Order of two Bloch levels at P in a body-centred cubic lattice with space group Im3̄m

A particle in the infinite continuum has H = −∇² + V, with

V = 0.1 C₁ − 0.2 C₂
C₁ = cos(x + y) + cos(x − y) + cyclic
C₂ = cos 2x cos y cos z + cyclic

Lengths are in units of a/2π and energies of (2πħ/a)²/2m, for a cube of side a. Reciprocal vectors G = (h, j, l) have integer entries with h + j + l even, and |G|² = h² + j² + l².

At Bloch vectors ±k, with k = (1/2, 1/2, 1/2), sector A is even under (x, y, z) → (x, y, −z) and (−y, −x, z), and odd under (−x, y, z). Sector B is even under (−y, −x, z) and (x, −z, y). Bound their lowest levels, E_A and E_B, and Δ = E_B − E_A. “+ cyclic” adds the two images, under x → y → z → x, of all the terms before it in its sum.

Bounds are rounded outwards (lower ones down, upper ones up). Percentages, and bounds on Δ for this V, come from the printed numbers.

Term by term V ≥ −(0.1×6 + 0.2×3) = −1.2, and subdividing the cell proves V ≥ v = −0.401.

Sector A has symmetrized waves of kinetic energy 0.75, 2.75, 2.75, …, of which 18 are needed.

function | kinetic energy t | mean square
f₁ = sin(x/2) sin(y/2) cos(z/2) | 0.75 | 1/8
f₂ = sin(3x/2) sin(y/2) cos(z/2) + sin(x/2) sin(3y/2) cos(z/2) | 2.75 | 1/4
f₃ = sin(x/2) sin(y/2) cos(3z/2) | 2.75 | 1/8
f₄ = sin(3x/2) sin(3y/2) cos(z/2) | 4.75 | 1/8
f₅ = sin(3x/2) sin(y/2) cos(3z/2) + sin(x/2) sin(3y/2) cos(3z/2) | 4.75 | 1/4
f₆ = sin(5x/2) sin(y/2) cos(z/2) + sin(x/2) sin(5y/2) cos(z/2) | 6.75 | 1/4
f₇ = sin(3x/2) sin(3y/2) cos(3z/2) | 6.75 | 1/8
f₈ = sin(x/2) sin(y/2) cos(5z/2) | 6.75 | 1/8
f₉ = sin(5x/2) sin(3y/2) cos(z/2) + sin(3x/2) sin(5y/2) cos(z/2) | 8.75 | 1/4
f₁₀ = sin(5x/2) sin(y/2) cos(3z/2) + sin(x/2) sin(5y/2) cos(3z/2) | 8.75 | 1/4
f₁₁ = sin(3x/2) sin(y/2) cos(5z/2) + sin(x/2) sin(3y/2) cos(5z/2) | 8.75 | 1/4
f₁₂ = sin(5x/2) sin(3y/2) cos(3z/2) + sin(3x/2) sin(5y/2) cos(3z/2) | 10.75 | 1/4
f₁₃ = sin(3x/2) sin(3y/2) cos(5z/2) | 10.75 | 1/8
f₁₄ = sin(5x/2) sin(y/2) cos(5z/2) + sin(x/2) sin(5y/2) cos(5z/2) | 12.75 | 1/4
f₁₅ = sin(x/2) sin(y/2) cos(7z/2) | 12.75 | 1/8
f₁₆ = sin(5x/2) sin(3y/2) cos(5z/2) + sin(3x/2) sin(5y/2) cos(5z/2) | 14.75 | 1/4
f₁₇ = sin(3x/2) sin(y/2) cos(7z/2) + sin(x/2) sin(3y/2) cos(7z/2) | 14.75 | 1/4
f₁₈ = sin(3x/2) sin(3y/2) cos(7z/2) | 16.75 | 1/8

C₁f₁ = −(1/2) f₁ − f₃ + (1/2) f₄ + (1/2) f₅
C₂f₁ = (1/8) f₂ + (1/8) f₃ − (1/4) f₄ − (1/8) f₆ − (1/8) f₇ + (1/8) f₈ + (1/8) f₉ − (1/8) f₁₀ − (1/8) f₁₁ + (1/8) f₁₂ + (1/8) f₁₃
Vf₁ = −0.05 f₁ − 0.025 f₂ − 0.125 f₃ + 0.1 f₄ + 0.05 f₅ + 0.025 f₆ + 0.025 f₇ − 0.025 f₈ − 0.025 f₉ + 0.025 f₁₀ + 0.025 f₁₁ − 0.025 f₁₂ − 0.025 f₁₃
C₁f₃ = −f₁ + (1/2) f₂ + (1/2) f₃ − (1/2) f₅ + (1/2) f₇ − f₈ + (1/2) f₁₁
C₂f₃ = (1/8) f₁ − (1/8) f₄ − (1/8) f₆ + (1/8) f₉ + (1/8) f₁₁ − (1/4) f₁₃ − (1/8) f₁₄ + (1/8) f₁₅ + (1/8) f₁₆ − (1/8) f₁₇ + (1/8) f₁₈
Vf₃ = −0.125 f₁ + 0.05 f₂ + 0.05 f₃ + 0.025 f₄ − 0.05 f₅ + 0.025 f₆ + 0.05 f₇ − 0.1 f₈ − 0.025 f₉ + 0.025 f₁₁ + 0.05 f₁₃ + 0.025 f₁₄ − 0.025 f₁₅ − 0.025 f₁₆ + 0.025 f₁₇ − 0.025 f₁₈

So f₁ has energy θ = 0.75 − 0.05 = 0.7, and squared couplings (after normalization) w₂ = 0.025²×2 = 0.00125, w₃ = 0.125² = 0.015625, w₄ = 0.1² = 0.01, w₅ = 0.05²×2 = 0.005, w₆ = 0.025²×2 = 0.00125, w₇ = 0.025² = 0.000625, w₈ = 0.025² = 0.000625, w₉ = 0.025²×2 = 0.00125, w₁₀ = 0.025²×2 = 0.00125, w₁₁ = 0.025²×2 = 0.00125, w₁₂ = 0.025²×2 = 0.00125 and w₁₃ = 0.025² = 0.000625. Orthogonal to f₁ and f₃, H ≥ t + v ≥ 2.75 − 0.401 = 2.349. So E = 0.6867 is a lower bound if the Schur complement of H − E on f₁ and f₃ is nonnegative. Each other function lowers that by at most the product of its couplings over t + v − E, which leaves 1/8 × [[a, b], [b, c]], with
a = 0.0133 − 0.00125/1.6623 − 0.015/3.6623 − 0.0025/5.6623 − 0.00375/7.6623 − 0.001875/9.6623 ≥ 0.00732
c = 2.1133 − 0.005/1.6623 − 0.005625/3.6623 − 0.01375/5.6623 − 0.0025/7.6623 − 0.0025/9.6623 − 0.001875/11.6623 − 0.0025/13.6623 − 0.000625/15.6623 ≥ 2.10535
|b| = |−0.125 + 0.0025/1.6623 + 0.0025/3.6623 − 0.005/5.6623 − 0.0025/7.6623 + 0.00125/9.6623| ≤ 0.1239
As a > 0 and ac ≥ b², E_A ≥ 0.6867. From above, f₁ + u f₃ has energy (0.7 − 0.25 u + 2.8 u²)/(1 + u²), and u = 0.059 gives E_A ≤ 0.6926.

Sector B starts at t = 0.75, 2.75, 4.75, …, of which twelve are needed.

function | t | mean square
g₁ = cos(x/2) cos(y/2) cos(z/2) | 0.75 | 1/8
g₂ = cos(3x/2) cos(y/2) cos(z/2) + cyclic | 2.75 | 3/8
g₃ = cos(3x/2) cos(3y/2) cos(z/2) + cyclic | 4.75 | 3/8
g₄ = cos(5x/2) cos(y/2) cos(z/2) + cyclic | 6.75 | 3/8
g₅ = cos(3x/2) cos(3y/2) cos(3z/2) | 6.75 | 1/8
g₆ = cos(5x/2) cos(3y/2) cos(z/2) + cos(5x/2) cos(y/2) cos(3z/2) + cyclic | 8.75 | 3/4
g₇ = cos(5x/2) cos(3y/2) cos(3z/2) + cyclic | 10.75 | 3/8
g₈ = cos(7x/2) cos(y/2) cos(z/2) + cyclic | 12.75 | 3/8
g₉ = cos(5x/2) cos(5y/2) cos(z/2) + cyclic | 12.75 | 3/8
g₁₀ = cos(7x/2) cos(3y/2) cos(z/2) + cos(7x/2) cos(y/2) cos(3z/2) + cyclic | 14.75 | 3/4
g₁₁ = cos(5x/2) cos(5y/2) cos(3z/2) + cyclic | 14.75 | 3/8
g₁₂ = cos(7x/2) cos(3y/2) cos(3z/2) + cyclic | 16.75 | 3/8

C₁g₁ = (3/2) g₁ + g₂ + (1/2) g₃
C₂g₁ = (1/8) g₂ + (1/4) g₃ + (1/8) g₄ + (3/8) g₅ + (1/8) g₆ + (1/8) g₇
Vg₁ = 0.15 g₁ + 0.075 g₂ − 0.025 g₄ − 0.075 g₅ − 0.025 g₆ − 0.025 g₇
C₁g₂ = 3 g₁ + (3/2) g₂ + g₃ + g₄ + (3/2) g₅ + (1/2) g₆
C₂g₂ = (3/8) g₁ + (1/2) g₂ + (3/8) g₃ + (1/4) g₄ + (1/4) g₆ + (1/4) g₇ + (1/8) g₈ + (1/4) g₉ + (1/8) g₁₀ + (1/4) g₁₁ + (1/8) g₁₂
Vg₂ = 0.225 g₁ + 0.05 g₂ + 0.025 g₃ + 0.05 g₄ + 0.15 g₅ − 0.05 g₇ − 0.025 g₈ − 0.05 g₉ − 0.025 g₁₀ − 0.05 g₁₁ − 0.025 g₁₂

Here θ = 0.75 + 0.15 = 0.9, and w₂ = 0.075²×3 = 0.016875, w₄ = 0.025²×3 = 0.001875, w₅ = 0.075² = 0.005625, w₆ = 0.025²×6 = 0.00375 and w₇ = 0.025²×3 = 0.001875. Keeping g₁ and g₂, with E = 0.8888 below 4.75 − 0.401:
a = 0.0112 − 0.0075/5.4602 − 0.00375/7.4602 − 0.001875/9.4602 ≥ 0.00912
c = 5.7336 − 0.001875/3.4602 − 0.03/5.4602 − 0.0075/9.4602 − 0.009375/11.4602 − 0.01125/13.4602 − 0.001875/15.4602 ≥ 5.72499
|b| = |0.225 + 0.015/5.4602 − 0.00375/9.4602| ≤ 0.22736
As a > 0 and ac ≥ b², E_B ≥ 0.8888. From above, g₁ + u g₂ has energy (0.9 + 0.45 u + 8.4 u²)/(1 + 3 u²), and u = −0.039 gives E_B ≤ 0.8912.

So far 0.1962 ≤ Δ ≤ 0.2045, which already puts A lower. Now let P project on a sector's n functions of least kinetic energy, listed above or not. Ritz's upper bound ignores the rest. Schur's lower bound keeps the couplings to them, but lowers V to −0.401 among them. Aronszajn's lowers W = V + 0.401 ≥ 0 to WP(PWP)⁻¹PW, and also bounds the second level, which Temple's inequality needs.

sector | n | Ritz (upper) | Schur | Aronszajn | Temple | (upper − best lower)/splitting | time
A | 1 | 0.700 | 0.684 | 0.685 | 0.675 | 7.4% | 8 ms
A | 3 | 0.6922 | 0.6868 | 0.6869 | 0.6804 | 2.6% | 5 ms
A | 8 | 0.68807 | 0.68731 | 0.68732 | 0.68504 | 0.37% | 5 ms
A | 22 | 0.68735410 | 0.68735356 | 0.68735356 | 0.68734944 | 0.00027% | 7 ms
B | 1 | 0.900 | 0.886 | 0.886 | 0.879 | 6.9% | 5 ms
B | 3 | 0.8912 | 0.8888 | 0.8889 | 0.8838 | 1.1% | 5 ms
B | 7 | 0.8890577 | 0.8890534 | 0.8890535 | 0.8890295 | 0.0021% | 5 ms
B | 16 | 0.88905369 | 0.88905362 | 0.88905362 | 0.88905289 | 3.5×10⁻⁵% | 5 ms

Hence 0.20169952 ≤ Δ ≤ 0.20170013, and A is lower. Among all the levels at this k (uncertified), E_A is shared by bands 1 to 3 and E_B is band 4.

First-order perturbation theory gives Δ = 0.2. Second order gives 0.7 − 0.016875/2 − 0.015/4 − 0.0025/6 − 0.00375/8 − 0.001875/10 ≈ 0.68674 for A, which is provably too low, by about 0.30% of |Δ|. For B it gives 0.9 − 0.016875/2 − 0.0075/6 − 0.00375/8 − 0.001875/10 ≈ 0.88966, which is provably too high, by about 0.30% of |Δ|.

With λV in place of V, the two unrounded second-order sums predict Δ ≈ 0.2 λ + 0.002917 λ².

λ | predicted | certified Δ
−1 | −0.197 | [−0.196, −0.195]
0.25 | 0.0502 | [0.0501, 0.0502]
0.5 | 0.101 | [0.100, 0.101]
1 | 0.203 | [0.201, 0.202]
2 | 0.412 | [0.402, 0.403]
4 | 0.847 | [0.776, 0.777]